26 free fermions in a decomino

· A B C
D E F G
H I J ·

A to J are unit squares. Spinless fermions fill the lowest 26 levels λₙ of the continuum −∇² in their union, which has hard walls. Bound each level and the total energy. Which level is sin πx sin πy?

Bounds are rounded outwards (lower ones down, upper ones up). Gaps and percentages come from the printed bounds.

With area 10, the Li–Yau bound on the sum is 2π×26²/10 ≥ 424.7. Cutting the region into rectangles, and freeing each side that isn't entirely wall, lowers every level. A rectangle's levels are π² times the sum of (half-waves/length)² along x and y:

piece | size | hard on | levels/π²
ABEFIJ | 2×3 | bottom, top | 0 + (1/3)² = 1/9; (1/2)² + (1/3)² = 13/36; 0 + (2/3)² = 4/9; (1/2)² + (2/3)² = 25/36; 0 + 1 = 1; 1 + (1/3)² = 10/9; (1/2)² + 1 = 5/4; 1 + (2/3)² = 13/9; 0 + (4/3)² = 16/9; 1 + 1 = 2; (1/2)² + (4/3)² = 73/36; (3/2)² + (1/3)² = 85/36; (3/2)² + (2/3)² = 97/36; 0 + (5/3)² = 25/9; 1 + (4/3)² = 25/9; (1/2)² + (5/3)² = 109/36; (3/2)² + 1 = 13/4; too high: 1 + (5/3)² = 34/9
CG | 1×2 | right, bottom, top | (1/2)² + (1/2)² = 1/2; (1/2)² + 1 = 5/4; (1/2)² + (3/2)² = 5/2; (3/2)² + (1/2)² = 5/2; (3/2)² + 1 = 13/4; too high: (1/2)² + 2² = 17/4
DH | 1×2 | left, bottom, top | (1/2)² + (1/2)² = 1/2; (1/2)² + 1 = 5/4; (1/2)² + (3/2)² = 5/2; (3/2)² + (1/2)² = 5/2; (3/2)² + 1 = 13/4; too high: (1/2)² + 2² = 17/4

Hard partitions raise every level:

piece | size | levels/π²
ABEFIJ | 2×3 | (1/2)² + (1/3)² = 13/36; (1/2)² + (2/3)² = 25/36; 1 + (1/3)² = 10/9; (1/2)² + 1 = 5/4; 1 + (2/3)² = 13/9; 1 + 1 = 2; (1/2)² + (4/3)² = 73/36; (3/2)² + (1/3)² = 85/36; (3/2)² + (2/3)² = 97/36; 1 + (4/3)² = 25/9; (1/2)² + (5/3)² = 109/36; (3/2)² + 1 = 13/4; 1 + (5/3)² = 34/9; (3/2)² + (4/3)² = 145/36; 2² + (1/3)² = 37/9; (1/2)² + 2² = 17/4; 2² + (2/3)² = 40/9; 1 + 2² = 5; 2² + 1 = 5; too high: (3/2)² + (5/3)² = 181/36
CG, DH | 1×2 | 1 + (1/2)² = 5/4; 1 + 1 = 2; 1 + (3/2)² = 13/4; 2² + (1/2)² = 17/4; 1 + 2² = 5; 2² + 1 = 5; too high: 2² + (3/2)² = 25/4

Crouzeix–Raviart levels μₙ on triangles of diameter at most h give 1/λₙ ≤ 1/μₙ + (0.1893h)² (Liu). This proves λ₂₉ ≥ 44, which lets the Lehmann–Goerisch method turn 28 piecewise polynomial Ritz functions into lower bounds. Level by level, there are four lower bounds and two upper ones:

n | ≥ cut | ≥ enclosing 4×3 box | ≥ Liu | ≥ Lehmann | ≤ Ritz | ≤ partitioned
1 | 1.09 | 1.71 | 2.31 | 2.3219 | 2.3220 | 3.57
2 | 3.56 | 3.56 | 4.37 | 4.3856 | 4.3857 | 6.86
3 | 4.38 | 5.00 | 6.88 | 6.9238 | 6.9239 | 10.97
4 | 4.93 | 6.64 | 6.94 | 6.9631 | 6.9632 | 12.34
5 | 4.93 | 6.85 | 10.49 | 10.5576 | 10.5577 | 12.34
6 | 6.85 | 9.93 | 11.00 | 11.0716 | 11.0717 | 12.34
7 | 9.86 | 10.48 | 13.08 | 13.1659 | 13.1660 | 14.26
8 | 10.96 | 10.96 | 13.16 | 13.2401 | 13.2402 | 19.74
9 | 12.33 | 12.33 | 15.42 | 15.5140 | 15.5141 | 19.74
10 | 12.33 | 14.25 | 18.39 | 18.5733 | 18.5734 | 19.74
11 | 12.33 | 15.42 | 19.05 | 19.2361 | 19.2363 | 20.02
12 | 14.25 | 16.51 | 19.60 | 19.7392 | 19.7393 | 23.31
13 | 17.54 | 18.16 | 21.14 | 21.3385 | 21.3386 | 26.60
14 | 19.73 | 19.73 | 23.05 | 23.3064 | 23.3066 | 27.42
15 | 20.01 | 19.80 | 25.61 | 25.9425 | 25.9428 | 29.89
16 | 23.30 | 20.01 | 25.88 | 26.1343 | 26.1346 | 32.08
17 | 24.67 | 23.09 | 27.71 | 28.0474 | 28.0478 | 32.08
18 | 24.67 | 23.30 | 28.60 | 28.9645 | 28.9649 | 32.08
19 | 24.67 | 25.29 | 29.82 | 30.1978 | 30.1984 | 37.29
20 | 24.67 | 26.59 | 30.25 | 30.6635 | 30.6639 | 39.76
21 | 26.59 | 27.41 | 32.81 | 33.2449 | 33.2462 | 40.58
22 | 27.41 | 28.03 | 34.78 | 35.2428 | 35.2451 | 41.95
23 | 27.41 | 29.88 | 36.51 | 37.1395 | 37.1428 | 41.95
24 | 29.88 | 31.32 | 37.53 | 38.1093 | 38.1137 | 41.95
25 | 32.07 | 32.07 | 40.26 | 40.9949 | 41.0120 | 43.87
26 | 32.07 | 32.96 | 40.40 | 41.0066 | 41.0154 | 49.35

Below, bracketing sums the cut and partitioned columns, and the finer Liu row and the last row sum theirs. The other rows are separate runs. Rows with a polynomial degree use Lehmann–Goerisch and Ritz, on meshes that are plain or graded towards the re-entrant corners. Liu's totals are compared with the last upper bound.

method | size | total ≥ | total ≤ | gap/upper | time
bracketing | 3 and 3 pieces | 452 | 693 | 35% | –
Liu, h = 0.35 | 452 edges | 488.8 | – | 16% | 80 ms
Liu, h = 0.088 | 7568 edges | 575.0 | – | 1.2% | 1.3 s
degree 2 | 133 functions | no bound, as Ritz value 28 is 46.56 | 617.6 | – | 9 ms
degree 3 | 319 functions | 558 | 586 | 4.8% | 30 ms
degree 3, graded | 523 functions | 563 | 585 | 3.8% | 40 ms
degree 5, graded | 2091 functions | 582.025 | 582.067 | 0.0072% | 0.1 s

The function sin πx sin πy vanishes on every grid line, so 2π² = 19.739… is an exact level. Only the enclosure of λ₁₂ contains it, so it is that level, and simple. It has 10 nodal domains, where Courant's theorem allows 12.